A one-dimensional cluster A₂BC with contact forces

The real line holds two bosons A of mass 2, one particle B of mass 9 and a fixed centre C. H = Σpᵢ²/2mᵢ + Σgᵢⱼδ(xᵢ − xⱼ) over six pairs (ħ = 1), where g(AA) = 1, g(AB) = −1, g(AC) = −1 and g(BC) = −1. Is A₂BC stable, and where is the bottom E of its spectrum?

Decimal bounds, including those on the margin of stability, are rounded outwards (lower ones down, upper ones up). Percentages come from the printed bounds.

A pair of reduced mass μ has the cusp exp(−κ|x|), with κ = −μg: κ(AA) = −1 × 1 = −1, κ(AB) = 1 × 18/11 = 18/11, κ(AC) = 1 × 2 = 2 and κ(BC) = 1 × 9 = 9. So AB is bound at −½ × 18/11 × 1 = −9/11, AC is bound at −½ × 2 × 1 = −1 and BC is bound at −½ × 9 × 1 = −9/2.

Share each particle's kinetic energy equally among its attractive pairs (two for A, three for B), which then have reduced masses μ(AB) = 108/31, μ(AC) = 4 and μ(BC) = 27. Dropping the AA repulsion leaves E ≥ −Σμg²/2 = −1301/62 ≥ −20.9839.

Barta: E is at least the least Hψ/ψ of any positive ψ. The product ψ of the six cusps cancels every δ, and decays in each gap at the rate a = Σκ of the pairs spanning it. With vᵢ = −∂ᵢ ln ψ/mᵢ, the six orderings up to reflection have
ordering | a | v | Hψ/ψ = −Σ½mv² | probability
AABC | 29/11, 80/11, 13 | −29/22, −51/22, −7/11, 0 | −841/484 − 2601/484 − 441/242 = −1081/121 | 0.1524
AACB | 29/11, 80/11, 135/11 | −29/22, −51/22, 0, 15/11 | −841/484 − 2601/484 − 2025/242 = −1873/121 | 0.1614
ABAC | 29/11, 128/11, 13 | −29/22, −1, −15/22, 0 | −841/484 − 9/2 − 225/484 = −811/121 | 0.0952
ABCA | 29/11, 128/11, 29/11 | −29/22, −1, 0, 29/22 | −841/484 − 9/2 − 841/484 = −965/121 | 0.4696
ACAB | 29/11, 128/11, 135/11 | −29/22, 0, −7/22, 15/11 | −841/484 − 49/484 − 2025/242 = −1235/121 | 0.1009
BAAC | 135/11, 128/11, 13 | −15/11, 7/22, −15/22, 0 | −2025/242 − 49/484 − 225/484 = −1081/121 | 0.0205
The least value, in AACB, proves E ≥ −1873/121 ≥ −15.4794. The probabilities go as 1/Πa, and averaging with their unrounded values gives E ≤ −9.4560.

The v need not be a gradient. Squaring ∂ᵢ + mᵢvᵢ proves E ≥ −max Σ½mv² whenever the separation speeds of two neighbours, before and after their exchange, add up to at least −2g: −2 for AA, 2 for AB, 2 for AC and 2 for BC. The centre C keeps v = 0. The optimum rounds to this, with v reversed and negated in mirror images.
ordering | v | Σ½mv²
AABC | −1.17, −2.17, −0.91, 0 | 9.80425
AACB | −0.9, −1.9, 0, 1.09 | 9.76645
ABAC | −1.61, −1.24, −0.5, 0 | 9.7613
ABCA | −1.74, −1, 0, 1.5 | 9.7776
ACAB | −1.2, 0, 0.1, 1.36 | 9.7732
BAAC | −1.43, 0.2, −0.8, 0 | 9.88205
In ABCA, for instance, AB has 0.74 + 1.26 = 2 with BACA, BC has 1 + 1 = 2 with ACBA and CA has 1.5 + 0.5 = 2 with ABAC. Hence E ≥ −9.88205.

For an upper bound, let the rate in a gap depend freely on the two groups that it separates: a = 2.8 for A–ABC, 11.6 for B–A₂C, 13.7 for C–A₂B, 6.8 for A₂–BC and 12.1 for AB–AC.
ordering | probability | v | Σ½mv² | contacts Σga
AABC | 0.1589 | −1.4, −2, −23/30, 0 | 8.605 | 2.8 − 6.8 − 13.7 = −17.7
AACB | 0.1877 | −1.4, −2, 0, 58/45 | 13.44 | 2.8 − 6.8 − 11.6 = −15.6
ABAC | 0.0893 | −1.4, −31/30, −0.8, 0 | 7.405 | −2.8 − 12.1 − 13.7 = −28.6
ABCA | 0.4370 | −1.4, −31/30, 0, 1.4 | 8.725 | −2.8 − 12.1 − 2.8 = −17.7
ACAB | 0.1055 | −1.4, 0, 0.25, 58/45 | 9.498 | −2.8 − 12.1 − 11.6 = −26.5
BAAC | 0.0216 | −58/45, −0.25, −0.8, 0 | 8.178 | −11.6 + 12.1 − 13.7 = −13.2
The unrounded entries give E ≤ −9.5686, and sums of 3, 8 and 24 such functions, with identical particles told apart and then symmetrized, give −9.6183, −9.6395 and −9.6556 (1.4 s).

Against E ≤ −9.6556, relative gaps are 117% for shared kinetic energy, 60% for Barta and 1.3% for the unrounded v, whose bound is −9.7795 (10 ms). Dropping the AA repulsion lowers that to −11.190. Uncertified, the optimum's multipliers (and the trial state) give probability 0.387 (0.415) to ABCA, 0.245 (0.211) to AACB and 0.163 (0.160) to AABC, the trial state's three likeliest orderings, while ⟨δ⟩ is 1.06 (1.19) for AA, 2.68 (2.62) for AB, 2.80 (2.80) for AC and 9.66 (9.66) for BC.

The same bound on the fragments gives thresholds of at least −7.8319 for A + ABC, −9/2 for A₂ + BC, −20/11 for AB + AC, at least −1.3889 for B + A₂C and at least −1.2174 for C + A₂B. So A₂BC is stable, by at least 1.8237, or about 19% of |E|.